Power iteration with two-sided bounds for the Bose–Hubbard model on a pentagonal bipyramid

The bonds ⟨ij⟩ are 1–2, 1–5, 1–6, 1–7, 2–3, 2–6, 2–7, 3–4, 3–6, 3–7, 4–5, 4–6, 4–7, 5–6, 5–7. N bosons have H = −Σ t(bᵢ†bⱼ + bⱼ†bᵢ) + Σ U nᵢ(nᵢ − 1)/2. Enclose the lowest eigenvalue E₀ for
  (a) N = 2; t = 2; U = 1
  (b) N = 2; t = 3; U = −2
  (c) N = 2; t = 1; U = 3
  (d) N = 2; t = 2; U = −1 on sites 6, 7 and 2 elsewhere

Bounds are rounded outwards (lower ones down, upper ones up). Percentages come from the rounded numbers as printed.

(a) Use the symmetric wavefunction ψ of the N positions, labelled by the sites' occupations. A hop from a site with n bosons then carries a factor n. No off-diagonal element is positive, so by Perron–Frobenius some ground state is nonnegative and has every symmetry. Up to the site permutations (1 2 3 4 5), (6 7) and (1 2)(3 5), the amplitudes (with their weights) are ψ₁ on 2000000 (5), ψ₂ on 1100000 (10), ψ₃ on 1010000 (10), ψ₄ on 1000010 (20), ψ₅ on 0000020 (2), ψ₆ on 0000011 (2). The weight w counts the configurations that share an amplitude, times N!/Π nᵢ!. H is symmetric for the squared norm Σ wψ², and ⟨H⟩ = Σ wψ(Hψ)/Σ wψ². On the amplitudes, H acts as
  (Hψ)₁ = ψ₁ − 8ψ₂ − 8ψ₄
  (Hψ)₂ = −4ψ₁ − 4ψ₃ − 8ψ₄
  (Hψ)₃ = −4ψ₂ − 4ψ₃ − 8ψ₄
  (Hψ)₄ = −2ψ₁ − 4ψ₂ − 4ψ₃ − 4ψ₄ − 2ψ₅ − 2ψ₆
  (Hψ)₅ = −20ψ₄ + ψ₅
  (Hψ)₆ = −20ψ₄

For any positive ψ, E₀ lies between the least and the greatest ratio Hψ/ψ (Collatz–Wielandt), taken entry by entry. A well-chosen constant minus H amplifies the ground state. Apply 1 − H repeatedly, removing common factors. Each row gives valid bounds, rounded outwards, with the first entry that sets each, and the best are kept:
ψ | Hψ | least ratio | greatest ratio
(1, 1, 1, 1, 1, 1) | (−15, −16, −16, −18, −19, −20) | −20.0000 (ψ₆) | −15.0000 (ψ₁)
(16, 17, 17, 19, 20, 21) | (−272, −284, −288, −326, −360, −380) | −18.0953 (ψ₆) | −16.7058 (ψ₂)
(288, 301, 305, 345, 380, 401) | (−4880, −5132, −5184, −5942, −6520, −6900) | −17.2232 (ψ₄) | −16.9444 (ψ₁)
The last ψ has ⟨H⟩ = −89774520/5241882 ≤ −17.1263.

Hence −17.2232 ≤ E₀ ≤ −17.1263, a gap of 0.57% of the trial energy's depth below the best unsymmetrized configuration (at 0). Numerically (uncertified) E₀ ≈ −17.1271, so the lower bound has over 99% of the slack.

(b) Now
  (Hψ)₁ = −2ψ₁ − 12ψ₂ − 12ψ₄
  (Hψ)₂ = −6ψ₁ − 6ψ₃ − 12ψ₄
  (Hψ)₃ = −6ψ₂ − 6ψ₃ − 12ψ₄
  (Hψ)₄ = −3ψ₁ − 6ψ₂ − 6ψ₃ − 6ψ₄ − 3ψ₅ − 3ψ₆
  (Hψ)₅ = −30ψ₄ − 2ψ₅
  (Hψ)₆ = −30ψ₄

Apply −1 − H repeatedly:
ψ | Hψ | least ratio | greatest ratio
(1, 1, 1, 1, 1, 1) | (−26, −24, −24, −27, −32, −30) | −32.0000 (ψ₅) | −24.0000 (ψ₂)
(25, 23, 23, 26, 31, 29) | (−638, −600, −588, −687, −842, −780) | −27.1613 (ψ₅) | −25.5200 (ψ₁)
(613, 577, 565, 661, 811, 751) | (−16082, −15000, −14784, −17343, −21452, −19830) | −26.4513 (ψ₅) | −25.9965 (ψ₂)
The last ψ has ⟨H⟩ = −513225194/19582249 ≤ −26.2086.

Hence −26.4513 ≤ E₀ ≤ −26.2086, a gap of 1.0% of the trial energy's depth below the best unsymmetrized configuration (at −2). Numerically E₀ ≈ −26.2093, so the lower bound has over 99% of the slack.

(c) Now
  (Hψ)₁ = 3ψ₁ − 4ψ₂ − 4ψ₄
  (Hψ)₂ = −2ψ₁ − 2ψ₃ − 4ψ₄
  (Hψ)₃ = −2ψ₂ − 2ψ₃ − 4ψ₄
  (Hψ)₄ = −ψ₁ − 2ψ₂ − 2ψ₃ − 2ψ₄ − ψ₅ − ψ₆
  (Hψ)₅ = −10ψ₄ + 3ψ₅
  (Hψ)₆ = −10ψ₄

Apply 3 − H repeatedly:
ψ | Hψ | least ratio | greatest ratio
(1, 1, 1, 1, 1, 1) | (−5, −8, −8, −9, −7, −10) | −10.0000 (ψ₆) | −5.0000 (ψ₁)
(8, 11, 11, 12, 10, 13) | (−68, −86, −92, −99, −90, −120) | −9.2308 (ψ₆) | −7.8181 (ψ₂)
(92, 119, 125, 135, 120, 159) | (−740, −974, −1028, −1129, −990, −1350) | −8.4906 (ψ₆) | −8.0434 (ψ₁)
The last ψ has ⟨H⟩ = (−340400 − 1159060 − 1285000 − 3048300 − 237600 − 429300)/(42320 + 141610 + 156250 + 364500 + 28800 + 50562) ≤ −8.2899.

Hence −8.4906 ≤ E₀ ≤ −8.2899, a gap of 2.4% of the trial energy's depth below the best unsymmetrized configuration (at 0). Numerically E₀ ≈ −8.2914, so the lower bound has over 99% of the slack.

(d) Now
  (Hψ)₁ = 2ψ₁ − 8ψ₂ − 8ψ₄
  (Hψ)₂ = −4ψ₁ − 4ψ₃ − 8ψ₄
  (Hψ)₃ = −4ψ₂ − 4ψ₃ − 8ψ₄
  (Hψ)₄ = −2ψ₁ − 4ψ₂ − 4ψ₃ − 4ψ₄ − 2ψ₅ − 2ψ₆
  (Hψ)₅ = −20ψ₄ − ψ₅
  (Hψ)₆ = −20ψ₄

Apply 1 − H repeatedly:
ψ | Hψ | least ratio | greatest ratio
(1, 1, 1, 1, 1, 1) | (−14, −16, −16, −18, −21, −20) | −21.0000 (ψ₅) | −14.0000 (ψ₁)
(15, 17, 17, 19, 22, 21) | (−258, −280, −288, −328, −402, −380) | −18.2728 (ψ₅) | −16.4705 (ψ₂)
(273, 297, 305, 347, 424, 401) | (−4606, −5088, −5184, −5992, −7364, −6940) | −17.3680 (ψ₅) | −16.8717 (ψ₁)
The last ψ has ⟨H⟩ = −90604782/5274319 ≤ −17.1784.

Hence −17.3680 ≤ E₀ ≤ −17.1784, a gap of 1.2% of the trial energy's depth below the best unsymmetrized configuration (at −1). Numerically E₀ ≈ −17.1798, so the lower bound has over 99% of the slack.